Extended Bose–Hubbard model on the edge-centred honeycomb lattice at filling 1

Each site of the infinite edge-centred honeycomb lattice (A sites at the corners of hexagons and B sites on their edges) holds any number of bosons, n = b†b. An A site (2/5 of all) has 3 neighbours, and a B site has 2 neighbours.
H = −Σ_⟨ij⟩ K_ij + Σ_⟨ij⟩ n_i n_j + Σ u_i, with K_ij = b_i†b_j + h.c. and u = (3/2)n(n − 1).
Bound e, the lowest energy per site at mean density ⟨n⟩ = 1.

Bounds and percentage ranges are rounded outwards (lower ends down, upper ends up). Gaps and other percentages come from the printed numbers.

Anderson's bound writes H as a sum of overlapping cluster Hamiltonians h, each at least its lowest level. A chemical potential handles the density: replacing u by v = u − 2n shifts e by −2. Each h conserves N = Σ n, so small N can be diagonalized (levels at or near the minimum are rounded down, to certified floors). For the tail of large N, h is bounded by a sum of one-site floors, since ±K_ij ≤ n_i + n_j, and n_i n_j ≥ 0.
A bond, from A to B, has h = −K₁₂ + n₁n₂ + (1/3)v₁ + ½v₂. On |0, 2⟩, |1, 1⟩, |2, 0⟩ it is [−1/2, −√2, 0; −√2, −2/3, −√2; 0, −√2, −1/3]. For N = 0…6 the lowest levels are 0, −1.847, −2.5471, −2.144, −0.666, 1.87, 5.452. For whole n the floor is 0.5n² − (13/6)n ≥ 2n − 26/3 on A and 0.75n² − 2.75n ≥ 2n − 7.5 on B, so h ≥ 2N − 97/6, which is at least −2.1667 from N = 7 on. So e ≥ 2 + 1.2 × (−2.5471) ≥ −1.057.

For the star of bonds around an A site, let h be 0.99u − 2.51n at the centre, plus the mean of 1.095u − 2.805n − 2.37K + 3n n_centre over its 3 neighbours. For N = 0…7 the lowest levels are 0, −3.301, −4.892, −5.613, −5.826, −5.613, −5.014, −4.047, and none is below −2.712 from there to N = 15. For whole n the floor is 1.485n² − 6.365n ≥ 2.5n − 13.23 on the centre and 0.5475n² − 2.2725n ≥ 2.5n − 10.33 on each of 3 tips, so h ≥ 2.5N − 44.22, which is at least −4.22 from N = 16 on.
For the star of bonds around a B site, let h be 0.27u − 0.07n at the centre, plus the mean of (1/150)u + 0.38n − 0.42K over its 2 neighbours. For N = 0…5 the lowest levels are 0, −0.264, −0.3125, −0.311, −0.281, −0.231, and none is below −0.166 from there to N = 15. For whole n the floor is 0.405n² − 0.895n ≥ 0.05n − 0.54 on the centre and 0.005n² − 0.025n ≥ 0.05n − 0.28 on each of 2 tips, so h ≥ 0.05N − 1.1, which is at least −0.3 from N = 16 on.
The stars add up to H with u replaced by u − 1.94n, so e ≥ 1.94 + 0.4 × (−5.826) + 0.6 × (−0.3125) ≥ −0.578.

Trial states bound e from above. The best Gutzwiller product of one-site states that was found has probabilities P(0), P(1), … ≈ 0.300, 0.501, 0.176, 0.022, 0.001, <0.001, … with |⟨b⟩| = 0.93 on A, and 0.202, 0.566, 0.210, 0.021, 0.001, <0.001, … with |⟨b⟩| = 0.95 on B. From its unrounded amplitudes, on-site energy 0.797, neighbours' interaction 1.165 and hopping −2.107 give e ≤ −0.145. Products of clusters of 2 and 1 sites, holding 1/3 of the bonds, give −0.215. Those of 4 and 2 sites, holding 7/12 of the bonds, give −0.275.

In the table, a cluster's bonds first have equal weights within a class, each with its share of its ends. Then each u, n, K_ij and n_i n_j gets its own weight. The chemical potential is optimized for every entry. Sectors up to the listed N (lower for a row's smaller clusters) are certified one by one, on symmetric states, which hold the lowest level by Perron–Frobenius. A double star is a bond and every bond that touches it. An asterisk means that the tail's floor is reached, so a higher N could do better. Gaps from the reweighted bounds to −0.275 are relative to T = 2.13, the size of the hopping energy in the cluster product.
clusters | sites | N ≤ | states in the largest sector | e ≥ (equal) | e ≥ (reweighted) | gap | seconds
bonds | 2 | 24 | 25 | −1.055 | −1.055 | 37% | 0.07
stars | 4, 3 | 30 | 1041 | −0.627 | −0.577* | 14% | 2
double stars | 5 | 27 | 16800 | −0.553 | −0.506 | 11% | 16

Once averaged over the lattice's symmetries, a state has the same ⟨n⟩, ⟨u⟩ and ⟨K⟩ throughout each class, and reweighting exploits that. The optimum of the equally weighted double stars has these uncertified averages:
part | averages | its best share of the class's u or K
α: 1 B site of degree 2 | ⟨n⟩ = 1.02, ⟨u⟩ = 0.80 | 0.72
β: 1 A site of degree 3 | ⟨n⟩ = 0.97, ⟨u⟩ = 0.86 | 0.98
γ: 2 B sites of degree 1 | ⟨n⟩ = 1.01, ⟨u⟩ = 0.65 | 0.28
δ: 1 A site of degree 1 | ⟨n⟩ = 0.98, ⟨u⟩ = 0.68 | 0.02
1 bond α–β | ⟨K⟩ = 1.75 | 0.42
2 bonds β–γ | ⟨K⟩ = 1.88 | 0.29
1 bond α–δ | ⟨K⟩ = 1.94 | 0.29
After reweighting, ⟨u⟩ = 0.73 on B sites, ⟨u⟩ = 0.81 to 0.83 on A sites and ⟨K⟩ = 1.86 on bonds. Leaving the weights of n, of u or of the bonds unoptimized gives −0.507, −0.534 or −0.539. With all weights free, also making equivalent sites agree on every P(n) up to n = 4 gives −0.505. Thus −0.505 ≤ e ≤ −0.275, and the Gutzwiller bound is too high by 6.1% to 17% of T.

With the hopping scaled by s, using reweighted stars:
s | e ≥ | Gutzwiller e ≤ | its largest |⟨b⟩|
1/4 | 0.950 | 1.132 | 0.82
1/2 | 0.507 | 0.798 | 0.88
3/4 | −0.016 (limited by the tail) | 0.360 | 0.93
5/4 | −1.151 | −0.686 | 0.97
3/2 | −1.733 | −1.247 | 1.00
2 | −2.920 | −2.402 | 1.03
As e is concave in s, the true hopping energy at s = 1 is at least (−2.92 + 0.275)/1 = −2.645 and at most (−0.275 − 0.95)/0.75 < −1.633.